LiHe₃⁸⁺ as an irregular cluster: a lower bound from the local energy of a combination of Slater functions

An electron moves around these fixed nuclei, with positions (x, y, z) in bohr:
  1: charge 3 at (−0.57, −0.04, 0.01)
  2: charge 2 at (0.38, −0.2, −0.05)
  3: charge 2 at (0.52, 0.49, −0.02)
  4: charge 2 at (1.03, −0.17, 0.02)
E is the ground-state energy. In atomic units, without the constant repulsion between the nuclei, H = −∇²/2 + V, where V is the sum over the nuclei of −(charge)/(distance from the nucleus). Write Δ for ∇².
A variational calculation with many Gaussians gives E ≈ −11.13 (computed). The task is to prove a lower bound without a basis set.

Terms that are alike share a coefficient, and are written as sums:
  Σ is over all the nuclei
  Σ_B is over nucleus 2
  Σ_C is over nucleus 3
  Σ_K is over the pair (2, 4), 0.65 apart
  Σ_L is over the pair (2, 3), 0.70 apart
  Σ_M is over the pair (3, 4), 0.84 apart
  Σ_N is over the pair (1, 2), 0.97 apart
  Σ_T is over the triple (2, 3, 4)
  Σ_U is over the triple (1, 2, 3)
Inside a sum, a, b and d are the electron's distances from the first, second and third nucleus. So |∇a| = 1 and Δa = 2/a, and c = ∇a·∇b is the cosine of the angle between the directions to the two nuclei. Also r² = x² + y² + z².

For a positive function P, which may have cusps but no kink across a surface, the local energy of φ = P is
  W = Hφ/φ = V − ΔP/(2P).
For any state ψ, integration by parts gives ⟨ψ|H − W|ψ⟩ = ∫|∇ψ − ψ∇φ/φ|²/2 ≥ 0, so E ≥ inf W (Barta's inequality). If P is a linear combination of fixed functions, W ≥ a given bound is one linear constraint on the coefficients for each point, so the best bound comes from linear programs, and needs no integrals. Only a few constraints are active. Adding a multiple of f to P changes W at the rate ((V − W)f − Δf/2)/P. The sum of these rates, weighted by the active constraints' Lagrange multipliers, is the rate at which the best bound starts to change, so it gives the coefficient's sign. The exception is an f that outgrows P far away, as a negative coefficient would then make P negative. Limits are for ε → 0⁺. Where W diverges, the constraint is that its leading coefficient is not negative, and the rates are those of that coefficient. The rates use the printed coefficients. Multipliers and optimized values are only computed. The multipliers add up to 1, apart from those where W diverges, and negligible ones are left out. “Proved” means that P > 0 and W ≥ the bound were verified for all configurations by interval arithmetic on boxes, with 1/r as a coordinate far away, and with each pole bounded through its coefficient. Proved bounds are rounded down, and the gaps and their percentages come from the bounds and E as printed.

Far away, W tends to −k²/2 if P falls off as exp(−kr), so the bound can only approach E if k ≤ √(−2E) ≈ 4.72. Start with equal orbitals on all the nuclei, P = Σ(exp(−4a)). At a nucleus, W has a pole with coefficient 4/P minus the charge. For one nucleus of each kind:
  nucleus 1: P ≈ 1.031, coefficient 0.880
  nucleus 2: P ≈ 1.154, coefficient 1.466
  nucleus 3: P ≈ 1.103, coefficient 1.626
  nucleus 4: P ≈ 1.110, coefficient 1.604
No pole is negative, and E ≥ −15.2 is proved, which leaves a gap of 4.1 to the computed E. W is lowest at (0.63, 0.08, −0.01), 0.38 from nucleus 2, which is constraint (1).

Each new term comes from a scan of simple ones, with exponents and constants sized from the variational calculation. Every candidate in turn is added, with all the coefficients roughly optimized, and is set aside if that fails or makes them very large. One of the rest is picked by how close its bound comes to the computed E, with a penalty for a long formula. The other candidates shown are sampled afterwards, favouring those that gain, but leaving out any that beat it or nearly tie. Pairs of the candidates shown are tried too, though some may be skipped. A pair is kept only if it looks clearly better than those tried that include the term picked and have no tiny coefficient. The search also tries dropping a term that it added earlier. These tries are reported only when they are adopted.

Round 1. About 190 candidates are tried for a term βf, including these:
  f = Σ_L(ab exp(−3a − 3b)), Δf = Σ_L((2a/b + 2b/a − 6a(2 + c) − 6b(2 + c) + 2c + 18ab(1 + c)) exp(−3a − 3b)).
  f = y exp(−4√(0.2 + r²))/(0.2 + r²), Δf = (−20y/((0.2 + r²)√(0.2 + r²)) − 10y/(0.2 + r²)² + 16r²y/(0.2 + r²)² + 20r²y/((0.2 + r²)²√(0.2 + r²)) + 8r²y/(0.2 + r²)³) exp(−4√(0.2 + r²)).
  f = y exp(−4√(1 + r²))/(1 + r²), Δf = (−20y/((1 + r²)√(1 + r²)) − 10y/(1 + r²)² + 16r²y/(1 + r²)² + 20r²y/((1 + r²)²√(1 + r²)) + 8r²y/(1 + r²)³) exp(−4√(1 + r²)).
  f = Σ_K((a + b) exp(−2a − 2b)), Δf = Σ_K((2/a + 2/b − 16 − 4a/b − 4b/a + 8a + 8b − 8c + 8ac + 8bc) exp(−2a − 2b)). It outgrows P far away, so β ≥ 0.
  f = Σ_N((a + b) exp(−2a − 2b)), Δf = Σ_N((2/a + 2/b − 16 − 4a/b − 4b/a + 8a + 8b − 8c + 8ac + 8bc) exp(−2a − 2b)). It outgrows P far away, so β ≥ 0.
With all the coefficients optimized again:
  f | rate at (1) | best β | bound
  Σ_L(ab exp(−3a − 3b)) | 0.18 | 15 | −14.0
  y exp(−4√(0.2 + r²))/(0.2 + r²) | 0.013 | no gain (meaning under about 1% of what is left to gain)
  y exp(−4√(1 + r²))/(1 + r²) | 0.0044 | no gain
  Σ_K((a + b) exp(−2a − 2b)) | 0.82 | 3.1 | −14.6
  Σ_N((a + b) exp(−2a − 2b)) | 0.079 | 3.2 | −15.0
Keep Σ_L(ab exp(−3a − 3b)), so that P = Σ(exp(−4a)) + β Σ_L(ab exp(−3a − 3b)).
With β = 15, E ≥ −14 is proved, which leaves a gap of 2.9.
At the optimum, the active constraints are:
  (1) (−0.18, −0.05, 0), 0.39 from nucleus 1: multiplier 0.92
  (2) (0.44, −0.07, −0.04), 0.14 from nucleus 2: multiplier 0.08

Round 2. About 190 candidates are tried for a term γf, including these:
  f = Σ_B(a² exp(−6a)), Δf = Σ_B((6 − 36a + 36a²) exp(−6a)).
  f = Σ_M(ab exp(−3a − 3b)), Δf = Σ_M((2a/b + 2b/a − 6a(2 + c) − 6b(2 + c) + 2c + 18ab(1 + c)) exp(−3a − 3b)).
  f = Σ_L((a − b) exp(−4a)), Δf = Σ_L((2/a − 2/b − 16 + 8b/a + 16a − 16b + 8c) exp(−4a)).
  f = Σ_C(exp(−6a)), Δf = Σ_C((36 − 12/a) exp(−6a)).
  f = Σ_T(abd exp(−1.4a − 1.4b − 1.4d)).
  f = Σ_L(exp(−4a)/(0.5 + b)), Δf = Σ_L((−8/(a(0.5 + b)) + 16/(0.5 + b) − 2/(b(0.5 + b)²) + 8c/(0.5 + b)² + 2/(0.5 + b)³) exp(−4a)).
  f = Σ_N(exp(−0.8a − 3.2b)), Δf = Σ_N((−1.6/a − 6.4/b + 0.64(17 + 8c)) exp(−0.8a − 3.2b)).
With all the coefficients optimized again:
  f | rates at (1), (2) | weighted sum | best γ | bound
  Σ_B(a² exp(−6a)) | 0.071, −0.45 | 0.029 | 4.8 | −13.91
  Σ_M(ab exp(−3a − 3b)) | −0.015, −0.046 | −0.017 | −5.4 | −13.91
  Σ_L((a − b) exp(−4a)) | 0.36, −0.99 | 0.25 | 0.20 | −13.96
  Σ_C(exp(−6a)) | −0.14, −0.63 | −0.18 | no gain
  Σ_T(abd exp(−1.4a − 1.4b − 1.4d)) | 0.051, −0.30 | 0.023 | no gain
  Σ_L(exp(−4a)/(0.5 + b)) | −0.58, 8.3 | 0.13 | no gain
  Σ_N(exp(−0.8a − 3.2b)) | 0.92, 2.1 | 1.0 | 0.67 | −13.58
Keep Σ_N(exp(−0.8a − 3.2b)), so that P = Σ(exp(−4a)) + β Σ_L(ab exp(−3a − 3b)) + γ Σ_N(exp(−0.8a − 3.2b)).
With γ = 0.7 and β = 17, E ≥ −13.6 is proved, which leaves a gap of 2.5.
At the optimum, the active constraints are:
  (1) (0.68, −0.09, −0.01), 0.32 from nucleus 2: multiplier 0.54
  (2) (−0.23, 0.02, 0), 0.35 from nucleus 1: multiplier 0.38
  (3) (0.5, 0.36, −0.02), 0.13 from nucleus 3: multiplier 0.08

Round 3. About 190 candidates are tried for a term δf, including these:
  f = Σ_K((b − a) exp(−4b)), Δf = Σ_K((−2/a + 2/b − 16 + 8a/b − 16a + 16b + 8c) exp(−4b)).
  f = Σ_L((b² − a²) exp(−6b)), Δf = Σ_L((12a²/b − 36b − 36a² + 24ac + 36b²) exp(−6b)).
  f = Σ_M(ab exp(−5a − 5b)), Δf = Σ_M((2a/b + 2b/a − 10a(2 + c) − 10b(2 + c) + 2c + 50ab(1 + c)) exp(−5a − 5b)).
  f = Σ_B(a exp(−4a)), Δf = Σ_B((2/a − 16 + 16a) exp(−4a)). It outgrows P far away, so δ ≥ 0.
  f = Σ_K((a − b)² exp(−2a − 2b)), Δf = Σ_K((4(a − b)/a − 4(a − b)²/a − 4(a − b)/b − 4(a − b)²/b + 4(1 − c) + 8(1 + c)(a − b)²) exp(−2a − 2b)).
With all the coefficients optimized again:
  f | rates at (1), (2), (3) | weighted sum | best δ | bound
  Σ_K((b − a) exp(−4b)) | 2.0, −0.040, −0.0033 | 1.1 | 0.66 | −13.40
  Σ_L((b² − a²) exp(−6b)) | 0.13, 0.0097, 1.5 | 0.19 | no gain
  Σ_M(ab exp(−5a − 5b)) | 0.017, −0.00097, −0.014 | 0.0077 | 72 | −13.34
  Σ_B(a exp(−4a)) | 0.32, −0.0081, −0.46 | 0.13 | 1.0 | −13.51
  Σ_K((a − b)² exp(−2a − 2b)) | −1.0, −0.047, −0.082 | −0.56 | −3.9 | −13.16
Keep Σ_K((a − b)² exp(−2a − 2b)), so that P = Σ(exp(−4a)) + β Σ_L(ab exp(−3a − 3b)) + γ Σ_N(exp(−0.8a − 3.2b)) + δ Σ_K((a − b)² exp(−2a − 2b)).
With δ = −4, γ = 1.5 and β = 10, E ≥ −13.2 is proved, which leaves a gap of 2.1.

Round 4. So far k = 4. Try other values in P = Σ(exp(−ka)) + β Σ_L(ab exp(−3a − 3b)) + γ Σ_N(exp(−0.2ka − 0.8kb)) + δ Σ_K((a − b)² exp(−0.5ka − 0.5kb)), optimizing the coefficients for each:
  k = 3.3: −13.60
  k = 3.7: −13.22
  k = 4: −13.16
  k = 4.1: −13.21
  k = 4.4: −13.46
  k = 4.7: −13.81
So k stays at 4.

Round 5. About 190 candidates are tried for a term ηf, including these:
  f = Σ_U(exp(−1.4a − 1.4b − 1.4d)).
  f = Σ_L((b − a) exp(−4b)), Δf = Σ_L((−2/a + 2/b − 16 + 8a/b − 16a + 16b + 8c) exp(−4b)).
  f = Σ_N((a² − b²) exp(−6a)), Δf = Σ_N((−36a + 12b²/a + 36a² − 36b² + 24bc) exp(−6a)).
  f = Σ_T(exp(−1.4a − 1.4b − 1.4d)).
With all the coefficients optimized again:
  f | best η | bound
  Σ_U(exp(−1.4a − 1.4b − 1.4d)) | 1.9 | −12.71
  Σ_L((b − a) exp(−4b)) | 0.47 | −12.98
  Σ_N((a² − b²) exp(−6a)) | 0.068 | −13.14
  Σ_T(exp(−1.4a − 1.4b − 1.4d)) | 0.61 | −13.13
Keep Σ_U(exp(−1.4a − 1.4b − 1.4d)), so that P = Σ(exp(−4a)) + β Σ_L(ab exp(−3a − 3b)) + γ Σ_N(exp(−0.8a − 3.2b)) + δ Σ_K((a − b)² exp(−2a − 2b)) + η Σ_U(exp(−1.4a − 1.4b − 1.4d)).
With η = 2, δ = −3, γ = 0.9 and β = 8, E ≥ −12.73 is proved, which leaves a gap of 1.6.

In all, P = Σ(exp(−4a)) + 8 Σ_L(ab exp(−3a − 3b)) + 0.9 Σ_N(exp(−0.8a − 3.2b)) − 3 Σ_K((a − b)² exp(−2a − 2b)) + 2 Σ_U(exp(−1.4a − 1.4b − 1.4d))
gives E ≥ −12.73. The gap is 14% of the binding energy, −E.